A particle in a convex heptagon

The vertices are A(0, 0), B(4, 0), C(9, 2), D(10, 3), E(10, 4), F(6, 5) and G(1, 5). Bound the lowest eigenvalue λ of the continuum −∇² with hard walls.

Bounds are rounded outwards (lower ones down, upper ones up), and mean energies are rounded up. Gaps and errors come from the printed bounds.

Each side has a linear function d that vanishes on it, and a point's distance from it is d/|∇d|.

side | function | length | value at (4, 3) | length/distance
AB | d₁ = y | 4 | 3 | 4/3
BC | d₂ = 5y + 8 − 2x | √29 | 15 | 29/15
CD | d₃ = y + 7 − x | √2 | 6 | 1/3
DE | d₄ = 10 − x | 1 | 6 | 1/6
EF | d₅ = 26 − x − 4y | √17 | 10 | 17/10
FG | d₆ = 5 − y | 5 | 2 | 5/2
GA | d₇ = 5x − y | √26 | 17 | 26/17

The area is S = 38, the perimeter P = 26.022, and the last column adds up to Q = 9.49608. As d₁ + d₆ = 5, the inradius is R ≤ 5/(1 + 1) ≤ 2.500. With j = 2.4048255… the first zero of J₀, the classical inequalities for convex regions give:

name | inequality | bound
Hersch | λ ≥ (π/2R)² | 0.3947
Makai | λ ≥ (πP/4S)² | 0.2892
Faber–Krahn | λ ≥ πj²/S | 0.4781
Pólya–Szegő | λ ≤ j²Q/2S | 0.7226
Pólya | λ ≤ (πP/2S)² | 1.158

Next, |∇ψ|² = (∂yψ)² + (∂xψ)². The longest chords in these directions are 5×(0, 1) (between G and (1, 0)) and (47/5)×(1, 0) (between D and (3/5, 3)). On a chord t×v, the squared derivative along v costs at least π²/t², so λ ≥ π²(1/25 + 25/2209) ≥ 0.5064.

Barta's bound is the infimum of −∇²φ/φ for a positive φ. With φ = d₁^0.35 d₂^0.55 d₃^0.3 d₄^0.6 d₅^0.15 d₆^0.7 d₇^0.8 that ratio is

0.2275/d₁² + 7.1775/d₂² + 0.42/d₃² + 0.24/d₄² + 2.1675/d₅² + 0.21/d₆² + 4.16/d₇² − 1.925/(d₁d₂) − 0.21/(d₁d₃) + 0.42/(d₁d₅) + 0.49/(d₁d₆) + 0.56/(d₁d₇) − 2.31/(d₂d₃) − 1.32/(d₂d₄) + 2.97/(d₂d₅) + 3.85/(d₂d₆) + 13.2/(d₂d₇) − 0.36/(d₃d₄) + 0.27/(d₃d₅) + 0.42/(d₃d₆) + 2.88/(d₃d₇) − 0.18/(d₄d₅) + 4.8/(d₄d₇) − 0.84/(d₅d₆) + 0.24/(d₅d₇) − 1.12/(d₆d₇).

Exact Bernstein coefficients on 16 triangles show it to be at least 0.389. At (4, 2.5), where d = (2.5, 12.5, 5.5, 6, 12, 2.5, 17.5), it is 0.3900. This bound is below Faber–Krahn's.

Crouzeix–Raviart elements prove λ₂ ≥ 1.11, so Temple's bound is mean − variance/(1.11 − mean). The trial states are d₁d₂d₃d₄d₅d₆d₇ times a polynomial. The mean energy and variance below belong to the polynomial that is best for Temple, and Rayleigh's upper bound has its own.

degree | terms | mean | variance | Temple | Rayleigh | gap/Rayleigh | time
0 | 1 | 0.7715 | 0.431 | no bound | 0.7715 | – | 8 ms
1 | 3 | 0.6896 | 0.329 | no bound | 0.6788 | – | 10 ms
2 | 6 | 0.7206 | 0.2293 | 0.1317 | 0.6503 | 80% | 10 ms
4 | 15 | 0.7307 | 0.17167 | 0.2781 | 0.6307 | 56% | 20 ms
6 | 28 | 0.7186 | 0.1428 | 0.3537 | 0.6254 | 43% | 30 ms
8 | 45 | 0.7131 | 0.12225 | 0.4050 | 0.6236 | 35% | 60 ms

Lehmann–Goerisch with 996 quintic finite-element functions gives 0.6220943 ≤ λ ≤ 0.6220945. Measured from the latter, Temple's error at degree 8 is about 140 times Rayleigh's. At F, with 166.0°, ψ grows as r^1.08, but these polynomials as r².